Critical couplings of the finite-range well 1 + r², from Birman–Schwinger traces

In the continuum in three dimensions, H = −∇² − g v(r) (ħ = 1, mass ½), with v(r) = 1 + r² for r < 1 and v = 0 beyond. Bound states with ℓ = 0 appear at couplings g₁ < g₂ < …. Bound the first two from the sums Tₙ = Σⱼ gⱼ⁻ⁿ, then repeat for ℓ = 1 and for ℓ = 2.

Bounds are rounded outwards (lower ones down, upper ones up). Percentages come from the printed numbers.

At zero energy the radial function is f, with f″ + 2f′/r = −g v f and f(0) = 1. It joins 1/r at r = 1 when the Jost function D(g) = f(1) + f′(1) vanishes. In f = Σ(−g)ⁿfₙ, with f₀ = 1, the step from v fₙ to fₙ₊₁ turns r^p into r^(p+2)/((p + 2)(p + 3)). With D = Σ(−g)ⁿdₙ, so that dₙ₊₁ = ∫₀¹ r v fₙ dr:

v f₀ = 1 + r²
f₁ = r²/6 + r⁴/20
d₁ = 1/2 + 1/4 = 3/4 = 0.75
v f₁ = r²/6 + 13r⁴/60 + r⁶/20
f₂ = r⁴/120 + 13r⁶/2520 + r⁸/1440
d₂ = 1/24 + 13/360 + 1/160 = 121/1440 ≈ 0.08402778
v f₂ = r⁴/120 + 17r⁶/1260 + 59r⁸/10080 + r¹⁰/1440
f₃ = r⁶/5040 + 17r⁸/90720 + 59r¹⁰/1108800 + r¹²/224640
d₃ = 1/720 + 17/10080 + 59/100800 + 1/17280 = 2249/604800 ≈ 0.003718585
d₄ ≈ 0.00008782883

Decimals are shown rounded, and later steps use unrounded values. D is the determinant Π(1 − g/gⱼ) of a positive kernel, so T₁ = d₁, T₂ = d₁T₁ − 2d₂, and so on by Newton's identities:

T₂ = 9/16 − 121/720 = 71/180 ≈ 0.3944444
T₃ = 71/240 − 121/1920 + 2249/201600 = 1537/6300 ≈ 0.2439683
T₄ = 1537/8400 − 8591/259200 + 2249/806400 − 7656767/21794572800 ≈ 0.1522695

Positivity means Tₙ^(−1/n) < g₁ < Tₙ₋₁/Tₙ. By Bonferroni's inequalities, the first zero of D cut off at order n is a lower bound for odd n and an upper one for even n. A validated node count gives 1.6008698 < g₁ < 1.6008699, and brackets give each printed bound's relative error, from the middle of that interval.

n | Tₙ^(−1/n) | Tₙ₋₁/Tₙ | zero at order n
1 | 1.33 (17%) | none | 1.33 (17%)
2 | 1.5922 (0.54%) | 1.91 (19%) | 1.632 (1.9%)
3 | 1.60037 (0.031%) | 1.617 (1.0%) | 1.5997 (0.073%)
4 | 1.600835 (0.0022%) | 1.6023 (0.089%) | 1.600897 (0.0017%)

Four traces also define a 2×2 Ritz problem, (T₁ − gT₂)(T₃ − gT₄) = (T₂ − gT₃)², or g² − 33.19467g + 50.59450 = 0. Its roots G₁ ≈ 1.601435 and G₂ ≈ 31.593 give g₁ ≤ 1.60144, 2.5 times closer than T₃/T₄, and g₂ ≤ 31.6. Taking G₂⁻⁴ ≈ 1.00×10⁻⁶ out of T₄ gives g₁ ≥ 1.600838, barely above 1.600835. Taking G₁⁻² ≈ 0.38993 out of T₂ gives g₂ ≥ 14.8, which is 11% below the node count's g₂ ≈ 16.723.

For ℓ = 1, the divisor is (p + 2)(p + 5) and D = f(1) + f′(1)/3:
v f₀ = 1 + r²
f₁ = r²/10 + r⁴/28
d₁ = 1/6 + 1/12 = 1/4 = 0.25
v f₁ = r²/10 + 19r⁴/140 + r⁶/28
f₂ = r⁴/280 + 19r⁶/7560 + r⁸/2464
d₂ = 1/120 + 19/2520 + 1/672 = 5/288 ≈ 0.01736111
v f₂ = r⁴/280 + 23r⁶/3780 + 971r⁸/332640 + r¹⁰/2464
f₃ = r⁶/15120 + 23r⁸/332640 + 971r¹⁰/43243200 + r¹²/443520
d₃ = 1/5040 + 23/90720 + 971/9979200 + 1/88704 = 113/201600 ≈ 0.0005605159
d₄ = 70043/6706022400
T₂ = 1/16 − 5/144 = 1/36 ≈ 0.02777778
T₃ = 1/144 − 5/1152 + 113/67200 = 3/700 ≈ 0.004285714
T₄ = 3/2800 − 5/10368 + 113/806400 − 70043/1676505600 = 1801/2619540 ≈ 0.0006875253
Then g² − (155700/2153)g + 883575/2153 = 0, so 6.1756 ≤ g₁ ≤ 6.208 and, from T₂, 23.3 ≤ g₂ ≤ 66.2.

For ℓ = 2, the divisor is (p + 2)(p + 7) and D = f(1) + f′(1)/5:
v f₀ = 1 + r²
f₁ = r²/14 + r⁴/36
d₁ = 1/10 + 1/20 = 3/20 = 0.15
v f₁ = r²/14 + 25r⁴/252 + r⁶/36
f₂ = r⁴/504 + 25r⁶/16632 + r⁸/3744
d₂ = 1/280 + 5/1512 + 1/1440 = 229/30240 ≈ 0.007572751
d₃ = 5569/28828800, d₄ ≈ 2.982648×10⁻⁶
T₂ = 9/400 − 229/15120 = 139/18900 ≈ 0.007354497
T₃ = 139/126000 − 229/201600 + 5569/9609600 = 821/1501500 ≈ 0.0005467865
T₄ ≈ 0.00008201798 − 0.00005569378 + 0.00002897623 − 0.00001193059 ≈ 0.00004336984
Then g² − 124.2822g + 1397.315 = 0, so 12.323 ≤ g₁ ≤ 12.51 and, from T₂, 32.3 ≤ g₂ ≤ 111.8.

In these two cases node counts give g₁ ≈ 6.1791 and 12.347, and g₂ ≈ 28.606 and 41.968, so g₂/g₁ goes from 10.4 to 4.63 and 3.40. Bargmann's 1/T₁ now falls short of g₁ by 35% and 46%, and T₂^(−1/2) by 2.9% and 5.6%. Since 12.51 < 14.8, the first ℓ = 2 level binds before the second ℓ = 0 level.